One electron on the bare nuclei of oxalic acid

The 8 nuclei of C₂H₂O₄ are fixed by this idealized Z-matrix, in bohr and degrees:
O1
C2 O1 2.3
O3 C2 2.55 O1 122
C4 C2 2.95 O1 125 O3 180
O5 C4 2.3 C2 125 O1 180
O6 C4 2.55 C2 113 O1 0
H7 O3 1.85 C2 105 O1 0
H8 O6 1.85 C4 105 C2 180
One nonrelativistic electron in ℝ³ has H = −½Δ − Σ Zᵢ/rᵢ in atomic units. We enclose the deepest levels of this ion, C₂H₂O₄⁴⁵⁺.

Bounds are rounded outwards (lower ones down, upper ones up). Percentages come from the printed numbers.

Near a nucleus Z, the other 7 attract by Φ + U₁ + U₂ + …, where the multipole Uₗ has the angular mean square (Mₗrˡ)²/(2l+1), so M₁ is the field. Its 1s level should be near e = −Z²/2 − Φ. Distances are shown rounded, but all sums use them unrounded.
O1 and O5: Φ = 6/2.3 + 8/4.24 + 6/4.67 + 8/6.74 + 8/5.29 + 1/4.25 + 1/7.10 ≈ 8.856, so e ≈ −40.856. The fields at O1, 1.1 from C2, 0.44 from O3, 0.29 from O6, 0.28 from C4 and 3 more, combine to M₁ = 2.11; M₂ = 0.612 and M₃ = 0.224.
C2 and C4: Φ = 8/2.3 + 8/2.55 + 6/2.95 + 8/4.67 + 8/4.59 + 1/3.52 + 1/6.14 ≈ 12.553, so e ≈ −30.553. The fields at C2, 1.5 from O1, 1.2 from O3, 0.69 from C4, 0.38 from O6 and 3 more, combine to M₁ = 0.119; M₂ = 0.829 and M₃ = 0.449.
O3 and O6: Φ = 8/4.24 + 6/2.55 + 6/4.59 + 8/5.29 + 8/6.82 + 1/1.85 + 1/8.10 ≈ 8.896, so e ≈ −40.896. The fields at O3, 0.92 from C2, 0.44 from O1, 0.29 from H7, 0.29 from O5 and 3 more, combine to M₁ = 1.78; M₂ = 0.471 and M₃ = 0.191.

Cutting space into disjoint balls and their exterior, with Neumann conditions, lowers every level. For a nucleus alone in a ball of radius d, the slopes of hydrogen's regular s and p solutions at Zd give floors, in units of Z²: O (d = 0.7) has its first two levels above −0.503×64 and −0.181×64; C (d = 0.8) has its first two levels above −0.509×36 and −0.193×36; H (d = 0.5) has no level under −3.056. In C2's ball the others attract by at most Σ Z/(distance − 0.8) ≈ 8/1.5 + 8/1.75 + 6/2.15 + 8/3.87 + 8/3.79 + 1/2.72 + 1/5.34, which rounds up to 17.5. The exterior's potential is harmonic, so it is lowest on some ball's surface. For each ball, here are that attraction, the floors under its first two levels, and the floor under the potential on its surface.
ball | others | first | second | surface
O1, O3, O5, O6 | 11.1 | −43.3 | −22.7 | −22.6
C2, C4 | 17.5 | −35.9 | −24.5 | −25.0
H7 (the worst H) | 13.5 | −16.6 | – | −15.5
So at most 6 levels lie under ρ = −25, set by C2's surface, and the ground energy is at least −43.3, against −1058 for the united atom.

With that count, Temple's lower bound lies about σ²/(−25 − e) under the energy of a trial function with variance σ². A plain 1s has σ² ≈ M₁²/Z² + 9M₂²/2Z⁴ + 45M₃²/Z⁶. The factor 1 + Σ Uₗ(1/(lZ²) + r/((l+1)Z)), over l ≤ L, cancels those multipoles and gains about 9M₁²/4Z⁴ + 15M₂²/2Z⁶ + 525M₃²/8Z⁸.
O1 and O5: σ² ≈ 2.11²/64 + 0.612²/910 + 0.224²/5825 ≈ 0.070, and with every remainder bounded it is at most 0.071, costing 0.071/15.9 = 0.0045. Polarizing gains 0.0024 + 1.1×10⁻⁵ + 2.0×10⁻⁷, and leaves σ² ≤ 0.00065, 6.2×10⁻⁵, 4.9×10⁻⁵ for L = 1, 2, 3.
C2 and C4: σ² ≈ 0.119²/36 + 0.829²/288 + 0.449²/1037 ≈ 0.0030, and with every remainder bounded it is at most 0.0032, costing 0.0032/5.55 = 0.00058. Polarizing gains 2.5×10⁻⁵ + 0.00011 + 7.9×10⁻⁶, and leaves σ² ≤ 0.0028, 0.00026, 2.9×10⁻⁵ for L = 1, 2, 3.
O3 and O6: σ² ≈ 1.78²/64 + 0.471²/910 + 0.191²/5825 ≈ 0.050, and with every remainder bounded it is at most 0.050, costing 0.050/15.9 = 0.0031. Polarizing gains 0.0017 + 6.3×10⁻⁶ + 1.4×10⁻⁷, and leaves σ² ≤ 0.00037, 3.4×10⁻⁵, 2.5×10⁻⁵ for L = 1, 2, 3.

Lehmann's method treats the 6 functions together: if (H−λ)(H−ρ) is negative on the span of m of them, m levels lie between λ and ρ. Terms between sites are bounded by Cauchy–Schwarz. This and Ritz's upper bounds take 0.7 s of interval arithmetic. The table has each level's enclosure without polarization, its widths before rounding as L grows, and the best enclosure.
level | near | L=0 | widths at L=1, 2, 3 | best | width/Φ
1 | O3/O6 | [−40.8990, −40.8958] | 2×10⁻⁵, 2×10⁻⁶, 1×10⁻⁶ | [−40.897607, −40.897605] | 2×10⁻⁵%
2 | O3/O6 | [−40.8990, −40.8958] | 2×10⁻⁵, 2×10⁻⁶, 1×10⁻⁶ | [−40.897607, −40.897605] | 2×10⁻⁵%
3 | O1/O5 | [−40.8606, −40.8560] | 4×10⁻⁵, 4×10⁻⁶, 3×10⁻⁶ | [−40.858568, −40.858565] | 3×10⁻⁵%
4 | O1/O5 | [−40.8606, −40.8560] | 4×10⁻⁵, 4×10⁻⁶, 3×10⁻⁶ | [−40.858568, −40.858565] | 3×10⁻⁵%
5 | C2/C4 | [−30.55415, −30.55315] | 0.0009, 0.0007, 0.0008 | [−30.5540, −30.5532] | 0.006%
6 | C2/C4 | [−30.55373, −30.55276] | 0.0009, 0.0007, 0.0008 | [−30.5534, −30.5527] | 0.006%

C2 and C4, 2.95 apart, have an element of H − e of at most 0.0008 between their functions, which limits the widths more than σ² does. Levels 5 and 6 aren't resolved, and differ by at most 0.0013. The O levels spread over at least 0.0390, from O3/O6 up to O1/O5. The balls' −43.3 was 5.9% too low.